Barta bounds for the 2pπ level of OB¹²⁺ at R = 0.3

An electron in ℝ³ has H = −½Δ − 8/r_A − 5/r_B in atomic units, with A and B fixed 0.3 apart. With ξ = (r_A+r_B)/0.3 and η = (r_B−r_A)/0.3, 2pπ is ρe^(iφ)f(ξ)g(η), in cylindrical ρ and φ, where f has no node and g has no node. We enclose its energy E without any integral.

Bounds are rounded outwards (lower ones down, upper ones up). Gaps come from the printed bounds.

The atomic ψ = ρe^(iφ)exp(−4r_A) has Hψ/ψ = −8 − 5/r_B, which has no floor. With both cusps, ρe^(iφ)exp(−4r_A − (5/2)r_B) has Hψ/ψ = −89/8 − 10cos θ, where AB subtends θ at the electron, so −169/8 ≤ E ≤ −9/8.

For E = −(200/9)p², 2r_Ar_B(H−E) acts on fg as the sum of
X = −(ξ²−1)∂² − 4ξ∂ + p²(ξ²−1) − 3.9ξ and Y = −(1−η²)∂² + 4η∂ + p²(1−η²) − 0.9η.
X's lowest eigenvalue α and Y's lowest β grow with p and cancel at 2pπ, so α + β ≥ 0 at some p proves E ≥ −(200/9)p². By Barta's inequality they lie within the ranges of Xf/f and Yg/g for positive trial functions.

From below, take p = 0.911, t = (ξ−1)/(ξ+1) in [0,1), and f = (ξ+1)^(0.141) e^(−0.911ξ)h(t). Then Xf/f has the term (1.822×2.141 − 3.9)ξ ≥ 0.000902, and the rest is −0.5389 − 0.1609t − [t(1−t)²h″ + (2 − 5.362t − 0.282t²)h′]/h. Put h = exp(∫v dt) with v = 0.029. That makes the rest
−0.5969 − 0.0062t + 0.0099t² − 0.0008t³,
whose turning and end values are −0.5969 at t = 0, −0.5979 at 0.33 and −0.5941 at 1. Adding the ξ term's 0.000902, α ≥ −0.598.
Put g = exp(∫v dη) with v = 0.236 + 0.162η. Then Yg/g = 0.8299 − 0.9η − 0.8299η² − (1−η²)(0.2177 + 0.0765η + 0.0262η²) + 4η(0.236 + 0.162η)
= 0.6122 − 0.0325η + 0.0095η² + 0.0765η³ + 0.0262η⁴,
whose turning and end values are 0.6040 at η = −1, 0.6229 at −0.48, 0.6056 at 0.32 and 0.6920 at 1. So β ≥ 0.604, α + β ≥ 0.006, and E ≥ −(200/9)(0.911)² ≥ −18.443. Here and below, coefficients are shown rounded, but each step and value uses the exact ones.

From above, take p = 0.906, and f = (ξ+1)^(0.15) e^(−0.906ξ)h(t). Then Xf/f has the term (1.812×2.15 − 3.9)ξ ≤ −0.0042, and the rest is −0.5718 − 0.1725t − [t(1−t)²h″ + (2 − 5.324t − 0.3t²)h′]/h. Put h = exp(∫v dt) with v = 0.03. That makes the rest
−0.6318 − 0.0137t + 0.0108t² − 0.0009t³,
whose turning and end values are −0.6318 at t = 0, −0.6364 at 0.69 and −0.6356 at 1. Adding the ξ term's −0.0042, α ≤ −0.636.
Put g = exp(∫v dη) with v = 0.24 + 0.14η. Then Yg/g = 0.8208 − 0.9η − 0.8208η² − (1−η²)(0.1976 + 0.0672η + 0.0196η²) + 4η(0.24 + 0.14η)
= 0.6232 − 0.0072η − 0.0828η² + 0.0672η³ + 0.0196η⁴,
whose turning and end values are 0.5000 at η = −1, 0.6234 at −0.04, 0.6053 at 0.69 and 0.6200 at 1. So β ≤ 0.624, α + β ≤ −0.012, and E ≤ −(200/9)(0.906)² ≤ −18.24.

At p = 0.911, α's floor −0.598 becomes −0.70 without the coefficient 0.029. At p = 0.911, β's floor 0.604 becomes −0.26 without the coefficient 0.236 and −0.05 without the coefficient 0.162. Without (ξ+1)^(0.141), Xf/f would fall like −0.256ξ and give no bound.

Tuning p and the polynomials in the two exponents, of the listed degrees in t and η, gives these bounds on E. It starts from a fit to the finite-difference results below. The slack is how far the floors lie under α and β at the true p.
degrees | lower | upper | gap/(−E) | slack under α, β | time
0, 0 | −26.6 | −16.3 | 56% | 0.1, 2 | 2 ms
0, 1 | −21.2 | −17.5 | 20% | 0.1, 0.6 | 20 ms
1, 2 | −18.409 | −18.314 | 0.52% | 0.0002, 0.01 | 50 ms
1, 3 | −18.371 | −18.352 | 0.10% | 0.0002, 0.0008 | 60 ms
2, 4 | −18.3674 | −18.3661 | 0.0071% | <10⁻⁶, 0.0002 | 50 ms
3, 6 | −18.366746 | −18.366728 | 9.8×10⁻⁵% | <10⁻⁶, 2×10⁻⁶ | 80 ms

Finite differences, uncertified, give E ≈ −18.3667 and α = −β ≈ −0.6141. At degree 2, the best Yg/g touches its floor at −1.00 (weight 0.15) and 0.30 (weight 0.85), the weights being the Lagrange multipliers of the search for the highest floor. As a distribution these have ⟨η⟩ = 0.11 and ⟨η²⟩ = 0.23, against the true 0.10 and 0.21.